Exactly solvable pieces for the spin-1/2 Heisenberg model on a modulated simple cubic lattice, J = (1/3, 1, 1/4, 1)

Spins 1/2 sit on an infinite simple cubic lattice with a periodic pattern of couplings. Its 3D cell has three sites (A1, A2, B), and A2(−1,0,0) is A2 shifted by (−1,0,0) cells. Each cell's nine bonds form four symmetry classes:
class 1, J₁ = 1/3: A1–A2, A1–A2(−1,0,0) (making chains)
class 2, J₂ = 1: A1–B(0,1,0), A1–B(−1,1,0), A2–B(0,0,−1), A2–B(1,0,−1) (making one-dimensional strands)
class 3, J₃ = 1/4: A1–B, A2–B(0,1,−1) (making three-site paths)
class 4, J₄ = 1: A1–A2(−1,1,0) (making dimers)
H = Σ J Sᵢ·Sⱼ counts each bond once, with ħ = 1. Bound the ground-state energy per site, e.

Decimal bounds are rounded outwards (lower ones down, upper ones up). Gaps and percentages come from the printed numbers.

Let cₖ be the mean of ⟨S·S⟩ over class k. The classes have 2/3, 4/3, 2/3 and 1/3 bonds per site, so e = (2/9)c₁ + (4/3)c₂ + (1/6)c₃ + (1/3)c₄. An operator inequality on a small piece, averaged over its symmetry copies, constrains c₁, c₂, c₃ and c₄ in any state. Minimizing e under such constraints gives a lower bound. A piece's sites are numbered as listed, and a sum of spins shares its letter with its quantum number.

Single bonds allow −3/4 ≤ c₁, c₂, c₃, c₄ ≤ 1/4, so e ≥ −37/24, with the optimum c = (−3/4, −3/4, −3/4, −3/4).

Stars.
(a) On the four-arm star {B, A1(0,−1,0), A2(0,0,1), A1(1,−1,0), A2(−1,0,1)}, K = S₂+S₃+S₄+S₅ and T = S₁+K give S₁·K = (1/2)T(T+1) − (1/2)K(K+1) − 3/8, with minimum −3/2 at (K, T) = (2, 3/2) (next −1 at (1, 1/2), then 0 at (0, 1/2)). Its four bonds of class 2 give 4c₂ ≥ −3/2, which the last optimum's −3 violates.
(b) The four-arm star {A1, B, B(0,1,0), A2(−1,1,0), B(−1,1,0)} has the levels of (a). Its bonds 1–3, 1–5 (class 2), 1–2 (class 3) and 1–4 (class 4) give 2c₂ + c₃ + c₄ ≥ −3/2, which the last optimum's −3 violates.
(c) The four-arm star {A1, A2, B(0,1,0), A2(−1,1,0), B(−1,1,0)} has the levels of (a). Its bonds 1–2 (class 1), 1–3, 1–5 (class 2) and 1–4 (class 4) give c₁ + 2c₂ + c₄ ≥ −3/2, which the last optimum's −3 violates.
(d) On the five-arm star {A1, A2, A2(−1,0,0), B(0,1,0), A2(−1,1,0), B(−1,1,0)}, K = S₂+…+S₆ and T = S₁+K give S₁·K = (1/2)T(T+1) − (1/2)K(K+1) − 3/8, with minimum −7/4 at (K, T) = (5/2, 2) (next −5/4 at (3/2, 1), then −3/4 at (1/2, 0)). Its bonds 1–2, 1–3 (class 1), 1–4, 1–6 (class 2) and 1–5 (class 4) give 2c₁ + 2c₂ + c₄ ≥ −7/4, which the last optimum's −15/4 violates.
By (a), (b), (c) and (d), e = (1/6)(4c₂) + (1/6)(2c₂ + c₃ + c₄) + (1/9)(c₁ + 2c₂ + c₄) + (1/18)(2c₁ + 2c₂ + c₄) ≥ −1/4 − 1/4 − 1/6 − 7/72 = −55/72, now at c = (−1/4, −3/8, −1/4, −1/2).

Complete multipartite pieces.
(e) On the square {A1, A1(1,0,0), A2, B(0,1,0)} (opposite corners first), K = S₁+S₂, L = S₃+S₄ and T = K+L give K·L = (1/2)T(T+1) − (1/2)L(L+1) − (1/2)K(K+1), with minimum −2 at (K, L, T) = (1, 1, 0) (next −1 at (1, 1, 1)). Its bonds 1–3, 2–3 (class 1) and 1–4, 2–4 (class 2) give 2c₁ + 2c₂ ≥ −2, which the last optimum's −5/4 satisfies.
They gain nothing, as c = (−1/4, −3/8, −1/4, −1/2) still satisfies all 4 inequalities kept for these pieces. The others aren't listed here.

Trial states give upper bounds.
Put A2 and B down and A1 up, reversing with each step along the third axis. Then 2 of 2, 4 of 4, 2 of 2 and 1 of 1 bonds are antiparallel, so c = (−1/4, −1/4, −1/4, −1/4) and e ≤ −37/72 < −0.5138.
On each antiparallel bond of class 2 or 4, with i up and j down, now apply exp(−2iθ SˣᵢSʸⱼ), and write s = sin θ, u = cos θ. These gates commute, and a partner of spin S shortens a site's mean spin by u^(2S). Summing 2S over a site's partners gives m = 3 (A1, A2) and 4 (B). With g = uᵐ⁻¹, a gated bond's ⟨S·S⟩ is multiplied by gᵢgⱼ + s(gᵢ + gⱼ), and any other's by u^(2S) for each partner that its ends don't share:
  c₁ = −(1/4)u⁶
  c₂ = −(1/4)u⁵ − (1/4)su² − (1/4)su³
  c₃ = −(1/4)u⁷
  c₄ = −(1/4)u⁴ − (1/2)su²
At s = 0.27, c ≈ (−0.19921, −0.32973, −0.19182, −0.34004) and e ≤ −0.6292.
Or isolate the square {A1, A2(−1,1,1), B(0,1,0), B(−1,1,0)} and the bond {A1(0,1,0), A2(−1,2,0)}, repeated by (1,1,0), (1,−1,0) and (0,0,1). Rotation-averaged ground states make all other bonds vanish. On {A1, A2(−1,1,1), B(0,1,0), B(−1,1,0)}, the levels are those of (e). So e ≤ (−2 − 3/4)/6 = −11/24 < −0.4583.

Each row keeps the pieces above it, except in the last column. Gaps run from the exact fractions above to the −0.6292 of the gated state, relative to its magnitude.
pieces added | inequalities kept for these pieces (the strongest for each left side) | e ≥ | gap | e ≥ from these and single bonds
single bonds | 8 | −1.5417 | 145% | −1.5417
stars | 31 | −0.7639 | 21% | −0.7639
complete multipartite pieces | 4 | −0.7639 | 21% | −1.0695
The last column also rests on:
  c₁ + c₂ + c₃ + c₄ ≥ −2, from equal weights on the square {A1, A1(0,1,0), B(0,1,0), A2(−1,1,0)} (opposite corners first)
  4c₂ ≥ −2, from equal weights on the square {A1, A2(−1,1,1), B(0,1,0), B(−1,1,0)} (opposite corners first)
  for complete multipartite pieces, e = (1/6)c₄ + (1/36)(2c₁ + 2c₂) + (1/6)(c₁ + c₂ + c₃ + c₄) + (5/18)(4c₂) ≥ −1/8 − 1/18 − 1/3 − 5/9 = −77/72
Of the inequalities kept in all rows together, 28 aren't printed above, as no bound in the table needs them.

So −0.7639 ≤ e ≤ −0.6292. The gated state leaves slack 0.1811 in (a), 0.3087 in (b), 0.3013 in (c) and 0.3521 in (d). Multiplied by 1/6, 1/6, 1/9 and 1/18, that is 22%, 38%, 25% and 15% of the gap of 0.1347. With e ≤ −0.6292, single bonds and the lettered inequalities force c₁ ≥ −0.672; −0.375 ≤ c₂ ≤ −0.183.

Varying J₃ alone also uses:
  2c₂ + c₄ ≥ −5/4, from equal weights on the three-arm star {A1, B(0,1,0), A2(−1,1,0), B(−1,1,0)}
  c₂ + c₃ + c₄ ≥ −5/4, from equal weights on the three-arm star {A1, B, B(0,1,0), A2(−1,1,0)}
  2c₂ + 2c₃ ≥ −3/2, from equal weights on the four-arm star {B, A1, A1(0,−1,0), A2(0,0,1), A2(0,−1,1)}
  2c₁ + c₃ + c₄ ≥ −3/2, from equal weights on the four-arm star {A1, A2, B, A2(−1,0,0), A2(−1,1,0)}
  4c₂ + 2c₃ ≥ −2, from equal weights on the six-arm star {B, A1, A1(0,−1,0), A2(0,0,1), A1(1,−1,0), A2(−1,0,1), A2(0,−1,1)}
  2c₁ + 2c₂ + c₃ + c₄ ≥ −2, from equal weights on the six-arm star {A1, A2, B, A2(−1,0,0), B(0,1,0), A2(−1,1,0), B(−1,1,0)}
The bound is then a broken line:
J₃ | optimal c | e ≥
0 to 1 | (−1/4, −3/8, −1/4, −1/2) | −13/18 − (1/6)J₃
1 to 2 | (−1/4, −1/4, −1/2, −1/2) | −5/9 − (1/3)J₃